Valence bonds for a Heisenberg magnet on a graph of six sites and nine bonds

Site i has spin sᵢ and spin vector Sᵢ (ħ = 1). Enclose the lowest level E₀ of total spin 0, for
  (a) H = 2S₁·S₂ + 2S₂·S₃ + 2S₂·S₄ + 2S₃·S₄ + S₃·S₅ + S₃·S₆ + S₄·S₅ + S₄·S₆ + 2S₅·S₆, with all spins 1/2
  (b) H = 3S₁·S₂ + 3S₂·S₃ + 3S₂·S₄ + S₃·S₄ + S₃·S₅ + S₃·S₆ + S₄·S₅ + S₄·S₆ + 3S₅·S₆, with all spins 1/2
  (c) H = −S₁·S₂ + 2S₂·S₃ + 2S₂·S₄ − S₃·S₄ − S₃·S₅ − S₃·S₆ − S₄·S₅ − S₄·S₆ + 2S₅·S₆, with all spins 1/2
  (d) H = −S₁·S₂ + 2S₂·S₃ + 2S₂·S₄ + 3S₃·S₄ − S₃·S₅ − S₃·S₆ − S₄·S₅ − S₄·S₆ + 2S₅·S₆, with all spins 1/2

(a) Let (i j) be the singlet ↑ᵢ↓ⱼ − ↓ᵢ↑ⱼ. A basis is a = (1 2)(3 4)(5 6), b = (1 6)(2 3)(4 5), c = (1 2)(3 6)(4 5), d = (1 4)(2 3)(5 6), e = (1 6)(2 5)(3 4). The operator Tᵢⱼ = ½ − 2Sᵢ·Sⱼ is 1 minus the swap, and crossed bonds reduce by (1 3)(2 4) = (1 2)(3 4) + (1 4)(2 3). It turns a, b, c, d, e into
  T₁₂: 2a, −c, 2c, −a, −a
  T₂₃: −d, 2b, −b, 2d, −b
  T₂₄: a + d, b + e, −a − b − d − e, a + d, b + e
  T₃₄: 2a, −e, −a, −a, 2e
  T₃₅: a + c, b + e, a + c, −a − b − c − e, b + e
  T₃₆: −c, −c, 2c, a + b + c + d + e, a + b + c + d + e
  T₄₅: −c, 2b, 2c, −b, −b
  T₄₆: a + c, b + d, a + c, b + d, −a − b − c − d
  T₅₆: 2a, −d, −a, 2d, −a
Here H = 7/2 + K/2 with K = −2T₁₂ − 2T₂₃ − 2T₂₄ − 2T₃₄ − T₃₅ − T₃₆ − T₄₅ − T₄₆ − 2T₅₆, and
  Ka = −16a
  Kb = −10b + 3c + d − e
  Kc = 4a + 4b − 10c + 2d + 2e
  Kd = 2a − 12d
  Ke = 4a − 8e

The characteristic polynomial is x⁵ + 56x⁴ + 1224x³ + 13024x² + 67328x + 135168 = (x + 8)(x + 12)(x + 16)(x² + 20x + 88). The factor x² + 20x + 88 first vanishes at −10 − 2√3 ≈ −13.46. The lowest root is −16. Hence E₀ = −9/2 = −4.5. The best single pairing, (1 2)(3 4)(5 6), has −9/2, and is exact.

(b) Here H = 17/4 + K/2 with K = −3T₁₂ − 3T₂₃ − 3T₂₄ − T₃₄ − T₃₅ − T₃₆ − T₄₅ − T₄₆ − 3T₅₆, and
  Ka = −19a
  Kb = −13b + 4c + 2d − 3e
  Kc = 5a + 6b − 12c + 3d + 3e
  Kd = a − 17d
  Ke = 6a − 7e

The characteristic polynomial is x⁵ + 68x⁴ + 1782x³ + 22312x² + 132425x + 298452 = (x + 7)(x + 17)(x + 19)(x² + 25x + 132). The factor x² + 25x + 132 first vanishes at −25/2 − √97/2 ≈ −17.42. The lowest root is −19. Hence E₀ = −21/4 = −5.25. The best single pairing, (1 2)(3 4)(5 6), has −21/4, and is exact.

(c) Here H = K/2 with K = T₁₂ − 2T₂₃ − 2T₂₄ + T₃₄ + T₃₅ + T₃₆ + T₄₅ + T₄₆ − 2T₅₆, and
  Ka = 0
  Kb = −2b − 2c + 3d − 2e
  Kc = 5a + 4b + 8c + 2d + 2e
  Kd = −4a − 8d
  Ke = a + 2e

The characteristic polynomial is x⁵ − 60x³ + 48x² + 128x = x(x − 2)(x + 8)(x² − 6x − 8). The factor x² − 6x − 8 first vanishes at 3 − √17 ≈ −1.12. The lowest root is −8. Hence E₀ = −4. The best single pairing, (1 3)(2 4)(5 6), has −3, so resonance supplies about 25% of E₀. An eigenvector is a + 2d.

(d) Here H = 1 + K/2 with K = T₁₂ − 2T₂₃ − 2T₂₄ − 3T₃₄ + T₃₅ + T₃₆ + T₄₅ + T₄₆ − 2T₅₆, and
  Ka = −8a
  Kb = −2b − 2c + 3d + 2e
  Kc = 9a + 4b + 8c + 2d + 2e
  Kd = −8d
  Ke = a − 6e

The characteristic polynomial is x⁵ + 16x⁴ + 20x³ − 752x² − 3584x − 3072 = (x + 6)(x + 8)²(x² − 6x − 8). The factor x² − 6x − 8 first vanishes at 3 − √17 ≈ −1.12. The lowest root is −8. Hence E₀ = −3. The best single pairing, (1 2)(3 4)(5 6), has −3, and is exact.